Six spin-½ bosons on Haldane's sphere at 2l = 5 with softened Coulomb repulsion, total spin 0

N = 6 spin-½ bosons share the 6 orbitals of one Landau level on a sphere, a finite shell with l = 5/2. That is one flux quantum above the value 2l = N − 2 of the Moore–Read ν = 1 state. With n_m the number of pairs of angular momentum 2l − m (spin triplets for even m, singlets otherwise), and Haldane's pseudopotentials V_m as coefficients,
H = 0.6082 n₀ + 0.4609 n₁ + 0.3914 n₂ + 0.3544 n₃ + 0.3346 n₄ + 0.3257 n₅.
These are the rounded values for 1/√(r² + 1) (in units of e²/εℓ) in the n = 0 Landau level, with r the chord in magnetic lengths ℓ and radius √(5/2). There is no neutralizing background. Bound the lowest energy E with total spin S = 0.

Bounds are rounded outwards (lower ones down, upper ones up), and the certificate's constant down. Gaps come from the printed numbers.

The 6 numbers n_m ≥ 0 sum to 15, of which S(S + 1)/2 + 3N(N − 2)/8 = 9 are triplets. Spread evenly over the pair states they give 6.970, the mean energy of all 490 states with S = S_z = 0. The best S = 0 vector in 256 occupation states (50 ms) gives E ≤ 6.367. Gaps to the upper bound are given as shares of the 0.603 gained below that mean.

Minimizing ⟨H⟩ over mean n_m, under conditions that every state obeys, bounds E from below. The rank-k density multipole has the square G_k = 6 + 2 Σ R_k(m) n_m ≥ 0, where the 6j symbol in R_k(m) = 6(−1)^m{5/2 5/2 5−m; 5/2 5/2 k} makes it a polynomial in x = (5 − m)(6 − m)/17.5 − 1: R₁ = x, R₂ = (105 x² + 6 x − 35)/64. The spin density gives G′_k = 18 + 2 (Σ_triplet − 3 Σ_singlet) R_k n_m ≥ 0.
With G₁ alone, the minimum 6.151 has n₁ = 33/7, n₂ = 9 and n₃ = 9/7, where R₁ ≈ 0.143, −0.314, −0.657 and G₁ = 0.
With G₁ and G₂ alone, the minimum 6.262 has n₀ = 2/3, n₁ = 6, n₂ = 16/3 and n₄ = 3, where R₂ ≈ 0.357, −0.500, −0.414, 0.657 and G₁ = G₂ = 0.
Each row gives the bound, and the multipole that its minimum violates most (relative to its constant term), both from unrounded n_m.
conditions | E ≥ | gap | worst multipole | time
G_k, k ≤ 1 | 6.151 | 36% | G₂ = −5.9 | <1 ms
G_k, k ≤ 2 | 6.262 | 17% | all ≥ 0 | <1 ms
all G_k, G′_k | 6.262 | 17% | all ≥ 0 | <1 ms
Onsager's choice, subtracting the potential's own multipole expansion, gives 6.244 (gap 20%).

A rounded certificate for the full linear program subtracts
0.0895 G₁ + 0.0212 G₂ + 0.0087 (triplets − 9)
from H, leaving the constant −0.58590 and pair energies ≥ 0.45650. So E ≥ 15·0.45650 − 0.58590 ≥ 6.261. The best trial state's excess of 0.106 over that sits, by unrounded values, in G₂ (72%), n₃ (20%) and n₅ (8%). The unrounded certificate, which isn't printed, proves the stronger 6.262.

In all, 6.262 ≤ E ≤ 6.367, with the lower bound from the unrounded certificate.

The mean n_m at each optimum, and the structure factor from all the unrounded n_m (uncertified):
m | x | spread evenly | linear program | best trial
0 | 0.71 | 4.71 | 0.67 | 2.30
1 | 0.14 | 3.60 | 6.00 | 2.66
2 | −0.31 | 3.00 | 5.33 | 6.32
3 | −0.66 | 2.00 | 0 | 1.89
4 | −0.89 | 1.29 | 3.00 | 0.38
5 | −1.00 | 0.40 | 0 | 1.45
G_k/6 for k = 1, …, 5, linear program: 0, 0, 0.48, 1.33, 1.88.
Best trial: 0.00, 0.59, 1.22, 1.98, 0.61.

The same conditions, spin by spin:
S | E ≥ | E ≤
0 | 6.262 | 6.367
1 | 6.270 | 6.360
2 | 6.288 | 6.406
3 | 6.314 | 6.429
No spin is excluded for the ground state. A Zeeman term −B S_z forces S = 3 when B > 0.141.